Is there a complete gap above band 1 of a base-centred orthorhombic lattice with space group C222?

An atom in the infinite continuum has H = −∇² + V with

V = −cos z − 1.5 cos x cos y + 1.5 sin x sin y sin z.

The coordinates are the phases bᵢ·r of the conventional cell's reciprocal basis, so ∇² = ∂x² + 1.5∂y² + 2∂z², with energies in units of ħ²b₁²/2m. Reciprocal vectors G = (h, j, l) have integer entries with h + j even, and |G|² = h² + 1.5j² + 2l². Bound Δ = min E₂(k) − max E₁(k), over the whole Brillouin zone of the primitive cell.

Bounds are rounded outwards (lower ones down, upper ones up), and squared distances are rounded up. Percentages and bounds on Δ come from the printed numbers, unless marked “before rounding” or “by slope”.

Term by term V ≥ −(1×1 + 1.5×1 + 1.5×1) = −4, and subdividing the cell proves V ≥ v = −2.51. Treated as separate oscillators (uncertified), the wells give Δ ≈ 1.7.

well at (in units of π) | per primitive cell | V | curvatures κ | quanta √(2κ) | lowest level
(0, 0, 0) | 1 | −2.50 | 1.50, 2.00, 2.25 | 1.73, 2.00, 2.12 | 0.43

Symmetry and time reversal leave 1/8 of the zone, a polyhedron with corners Γ = (0, 0, 0), (0, 0, 1/2), (1, 0, 0), (1, 1/6, 0), (0, 5/6, 0), (1, 0, 1/2), (1, 1/6, 1/2) and (0, 5/6, 1/2), where |k|² ≤ 37/24. Plane waves up to a cutoff give upper bounds. On the rest H(k) ≥ d(G) = (|G| − |k|max)² − 2.51. If every d exceeds 1.5, subtracting Σ V|G⟩⟨G|V/(d − 1.5) over them (Schur) gives a lower matrix, whose levels below 1.5 are lower bounds at every k. Where a coarse search puts the edges, the two matrices give:

G² up to | waves | least d | E₁ at (1, 0, 1/2) | E₂ at (1/2, 1/2, 0)
8 | 29 | (√10 − 1.24)² − 2.51 ≈ 1.2 | ≤ 0.388, no lower bound | ≤ 0.557, no lower bound
14.5 | 73 | (√16 − 1.24)² − 2.51 ≈ 5.1 | [0.3326, 0.3375] | [0.5349, 0.5363]
24.5 | 159 | (√26 − 1.24)² − 2.51 ≈ 12.4 | [0.334929, 0.334983] | [0.535793, 0.535801]

With 159 waves, the symmetry points and corners (not all listed) show that Δ ≤ 0.536 − 0.334 = 0.202:

k | levels for V = 0 | E₁ | E₂
Γ | 0, 2 (×2) | [−0.492, −0.491] | [1.425, 1.426]
(0, 0, 1/2) | 1/2 (×2) | [−0.320, −0.319] | [0.615, 0.616]
(1/2, 1/2, 0) | 5/8 (×2) | [−0.156, −0.155] | [0.535, 0.536]
(1, 0, 0) | 1 (×2) | [0.162, 0.163] | [0.599, 0.600]
(1/2, 1/2, 1/2) | 9/8 (×4) | [0.011, 0.012] | [0.684, 0.685]
(1, 0, 1/2) | 3/2 (×4) | [0.334, 0.335] | [0.753, 0.754]

In between, use that H(k) − |k|² is affine in k. Cut the domain into six cells and freeze the lowest state of each centre. Its energy is at least E₁ and convex in k, so the corners prove E₁ ≤ 0.722:

corners | top Ritz value there
Γ, (0, 0, 1/2), (1, 0, 1/2), (1, 1/6, 1/2) | −0.193, −0.211, 0.615, 0.648
Γ, (0, 0, 1/2), (1, 1/6, 1/2), (0, 5/6, 1/2) | −0.198, −0.217, 0.684, 0.658
Γ, (1, 0, 0), (1, 0, 1/2), (1, 1/6, 1/2) | −0.198, 0.368, 0.627, 0.649
Γ, (1, 0, 0), (1, 1/6, 0), (1, 1/6, 1/2) | −0.223, 0.311, 0.313, 0.717
Γ, (1, 1/6, 0), (0, 5/6, 0), (0, 5/6, 1/2) | −0.256, 0.419, 0.319, 0.722
Γ, (1, 1/6, 0), (1, 1/6, 1/2), (0, 5/6, 1/2) | −0.193, 0.405, 0.663, 0.695

For E₂, cut the domain afresh, and in each cell add to the lower matrix a large multiple of the projector on the centre's lowest state. That has rank one, so the least eigenvalue μ is still at most E₂. For any point c, μ − |k − c|² is concave in k, so its least value at the corners bounds the whole cell. With rounded entries this gives E₂ ≥ 0.021:

corners | μ there | c | squared distance to c | least difference
Γ, (0, 0, 1/2), (1, 0, 1/2), (1, 1/6, 1/2) | 1.264, 0.560, 0.577, 0.549 | (0.51, 0.08, 0.5) | 0.770, 0.270, 0.250, 0.252 | 0.290
Γ, (0, 0, 1/2), (1, 1/6, 1/2), (0, 5/6, 1/2) | 1.264, 0.559, 0.539, 0.758 | (0.45, 0.34, 0.5) | 0.876, 0.376, 0.348, 0.568 | 0.183
Γ, (1, 0, 0), (1, 0, 1/2), (1, 1/6, 1/2) | 1.369, 0.475, 0.626, 0.611 | (0.95, 0.06, 0.19) | 0.981, 0.081, 0.201, 0.212 | 0.388
Γ, (1, 0, 0), (1, 1/6, 0), (1, 1/6, 1/2) | 1.409, 0.479, 0.483, 0.611 | (0.97, 0.08, 0.19) | 1.023, 0.083, 0.085, 0.205 | 0.386
Γ, (1, 1/6, 0), (0, 5/6, 0), (0, 5/6, 1/2) | 1.401, 0.433, 0.614, 0.720 | (0.55, 0.46, 0.2) | 0.700, 0.412, 0.592, 0.692 | 0.021
Γ, (1, 1/6, 0), (1, 1/6, 1/2), (0, 5/6, 1/2) | 1.350, 0.449, 0.590, 0.715 | (0.56, 0.46, 0.22) | 0.728, 0.420, 0.480, 0.680 | 0.029

Conversely, E₁ ≥ 0.334929 at (1, 0, 1/2) and E₂ ≤ 0.535801 at (1/2, 1/2, 0), so Δ ≤ 0.200872. The slack is the distance to that, as a share of its size. Now bisect the worst cell repeatedly, each half keeping its parent's bound if that is better. Here the corner values and distances aren't rounded. For comparison, the last column uses only that √(E + 2.51) has slope at most 1 in k, with at least as many cells.

cells | max E₁ ≤ | min E₂ ≥ | Δ ≥ | slack | time | Δ ≥, by slope
6 + 6 | 0.722 | 0.024 | −0.698 | 447% | 0.4 s | −5.154
8 + 8 | 0.695 | 0.101 | −0.594 | 396% | 0.6 s | −4.588
40 + 40 | 0.510 | 0.401 | −0.109 | 154% | 4.2 s | −2.337
200 + 200 | 0.346 | 0.525 | 0.179 | 11% | 18 s | −1.102
800 + 800 | 0.334983 | 0.535793 | 0.200810 | 0.031% | 65 s | −0.433

So 0.200810 ≤ Δ ≤ 0.200872, and the gap is complete. Before rounding, the cutoff's uncertainty in the two levels behind the upper bound makes up nearly all of this interval. Discarding the cells whose bounds rule them out puts the maximum within 0.19 of (1, 0, 1/2) and the minimum within 0.045 of (1/2, 1/2, 0), up to symmetry, so the gap is indirect. The oscillator estimate is about 8.5 times the gap.

The same proof at other depths gives:

V scaled by | max E₁ | min E₂ | Δ
0.25 | [1.303, 1.324] | [0.601, 0.602] | [−0.723, −0.701]
0.5 | [1.015, 1.028] | [0.654, 0.656] | [−0.374, −0.359]
0.75 | [0.686, 0.695] | [0.631, 0.640] | [−0.064, −0.046]
1 | [0.334929, 0.334983] | [0.535793, 0.535801] | [0.200810, 0.200872]

The gap opens between 0.75 and 1 times this depth.